Sturmian bounds for Li₆H₄²¹⁺ as a piece of the honeycomb lattice

Nuclei 1–10, of charges 1, 1, 3, 3, 3, 3, 3, 3, 1, 1, are fixed in the xy plane at (0,1), (0,3), (1,0), (1,2), (1,4), (3,0), (3,2), (3,4), (4,1) and (4,3), with x in units of 0.3 and y in units of 0.3√3. An electron in ℝ³, at distances r₁, …, r₁₀ from them, has H = −½Δ − 1/r₁ − 1/r₂ − 3/r₃ − … − 3/r₈ − 1/r₉ − 1/r₁₀ in atomic units. We enclose its ground energy E.

Bounds are rounded outwards (lower ones down, upper ones up), and the ratios Mv/v up for E's lower bound and down for its upper one. Gaps and percentages of −E come from the printed bounds.

The point group D₂h makes the sites within {1,2,9,10}, {3,5,6,8} and {4,7} equivalent. The table gives the distances Rᵢⱼ, the potential of the other charges Zⱼ, and ⟨H⟩ (rounded up) in each nucleus's own 1s orbital. Distances, overlaps and matrices are shown rounded, but used unrounded.
site | to 1,2,9,10 | to 3,5,6,8 | to 4,7 | Σ Zⱼ/Rᵢⱼ | 1s energy
1 | 1.04, 1.2, 1.59 | 0.6, 1.04, 1.59, 1.8 | 0.6, 1.04 | 21.8 | −15.1
3 | 0.6, 1.04, 1.59, 1.8 | 0.6, 2.08, 2.16 | 1.04, 1.2 | 17.0 | −20.9
4 | 0.6 (×2), 1.04 (×2) | 1.04 (×2), 1.2 (×2) | 0.6 | 21.0 | −24.8
Site 4 gives E ≤ −24.8, and merging all 22 units of charge gives E ≥ −242.

In the inner product of −½Δ + k²/2, k/rᵢ = Σₙ Pᵢₙ/n, where Pᵢₙ projects on the n² Sturmians of shell n about site i (hydrogen orbitals, all with exponent k). So H ≥ −k²/2 exactly when K = Σ ZᵢPᵢₙ/n is at most k (Birman–Schwinger). Past shell N, replacing 1/n by 1/(N+1) raises K and gives a lower bound on E, while replacing it by 0 gives an upper bound. As Σₙ Pᵢₙ = 1, either leaves a finite matrix.

For N = 1, K ≤ 11 + ½Σ ZᵢPᵢ₁, and that sum's nonzero eigenvalues are those of Mᵢⱼ = S(Rᵢⱼ)Zⱼ, with the overlap S(R) = (1+kR)e^(−kR). For a positive v, the top one lies between the least and greatest (Mv)ᵢ/vᵢ (Collatz–Wielandt). At k = 12.7, S(0.6) = 0.0042 and the rest are under 0.0005. With v = 1 the greatest ratio is 3.022. So K ≤ 11 + 3.022/2 ≤ 12.7, and E ≥ −80.645.
For the upper bound, K ≥ Σ ZᵢPᵢ₁. At k = 4.4, S(0.6) = 0.260, S(1.04) = 0.058, S(1.2) = 0.032, S(1.59) = 0.0074, S(1.8) = 0.0032, S(2.08) = 0.0011 and S(2.16) = 0.00077. Here are M, with its columns summed over equivalent sites, and a v:
M | 1,2,9,10 | 3,5,6,8 | 4,7 | v | Mv/v
1 | 1.097 | 0.984 | 0.952 | 4 | 4.714
3 | 0.328 | 3.785 | 0.269 | 6 | 4.406
4 | 0.635 | 0.537 | 3.779 | 9 | 4.419
So K reaches 4.406 ≥ 4.4, and E ≤ −9.68.

More shells, with k tuned, give these bounds in interval arithmetic. Only functions invariant under D₂h are needed, as the ground state is positive.
N | functions | tail 22/(N+1) | lower | upper | gap/(−E) | time
1 | 3 | 11 | −78.3 | −9.7 | 258% | 10 ms
2 | 11 | 22/3 | −44.2 | −14.2 | 113% | 20 ms
3 | 27 | 11/2 | −32.6 | −18.3 | 54% | 10 ms
4 | 53 | 22/5 | −28.7 | −21.5 | 27% | 20 ms
6 | 146 | 22/7 | −27.0 | −25.7 | 4.9% | 40 ms
8 | 310 | 22/9 | −26.78 | −26.46 | 1.2% | 90 ms
12 | 931 | 22/13 | −26.694 | −26.606 | 0.33% | 1.6 s
15 | 1732 | 11/8 | −26.679 | −26.633 | 0.17% | 4.5 s
From N = 8 to 15 the gap falls like N^−3.1. The upper bound passes site 4's −24.8 by N = 6. An uncertified Ritz calculation in 520 Gaussians gives −26.661.

A cut only misprices the weight beyond it. Here, uncertified, are the N = 15 trial state's weights ⟨Pᵢₙ⟩ in percent, the Gaussians' ⟨1/rᵢ⟩ = −∂E/∂Zᵢ, and the same derivative of the N = 2 lower bound.
site | n=1 | 2 | 3 | 4 | 5 | 6 | 7 | n>7 | ⟨1/rᵢ⟩ | at N=2
1 | 2.0 | 10.5 | 25.6 | 31.3 | 19.0 | 6.3 | 1.9 | 3.4 | 1.28 | 3.03
3 | 1.0 | 3.0 | 8.6 | 19.6 | 29.0 | 23.2 | 8.8 | 6.8 | 0.964 | 3.52
4 | 31.8 | 32.7 | 22.6 | 9.1 | 1.9 | 0.9 | 0.3 | 0.7 | 2.59 | 5.09
So ⟨−½Δ⟩ ≈ −26.66 + 4×1.28 + 12×0.964 + 6×2.59 ≈ 5.6. Cutting only some sites from 8 shells to 2 drops the lower bound from −26.78 to −37.10 for {3,5,6,8} (39% of −E), −28.30 for {1,2,9,10} (5.7%) and −27.75 for {4,7} (3.6%).

Multiplying every length by t, at N = 8, with the nuclear repulsion U ≥ 208.7/t:
t | E | gap/(−E) | E + U at least
0.25 | [−75.617, −75.530] | 0.12% | 759
0.5 | [−45.84, −45.69] | 0.33% | 371
0.75 | [−33.53, −33.31] | 0.66% | 244
1 | [−26.78, −26.46] | 1.2% | 181
1.25 | [−22.54, −22.08] | 2.1% | 144
1.5 | [−19.67, −18.98] | 3.6% | 119
2 | [−16.2, −14.6] | 11% | 88.1
E rises with t (Lieb–Simon), so each row's lower bound holds out to the next, starting from −242 at t = 0. That keeps E + U above Li²⁺'s −4.5 for all t ≤ 2.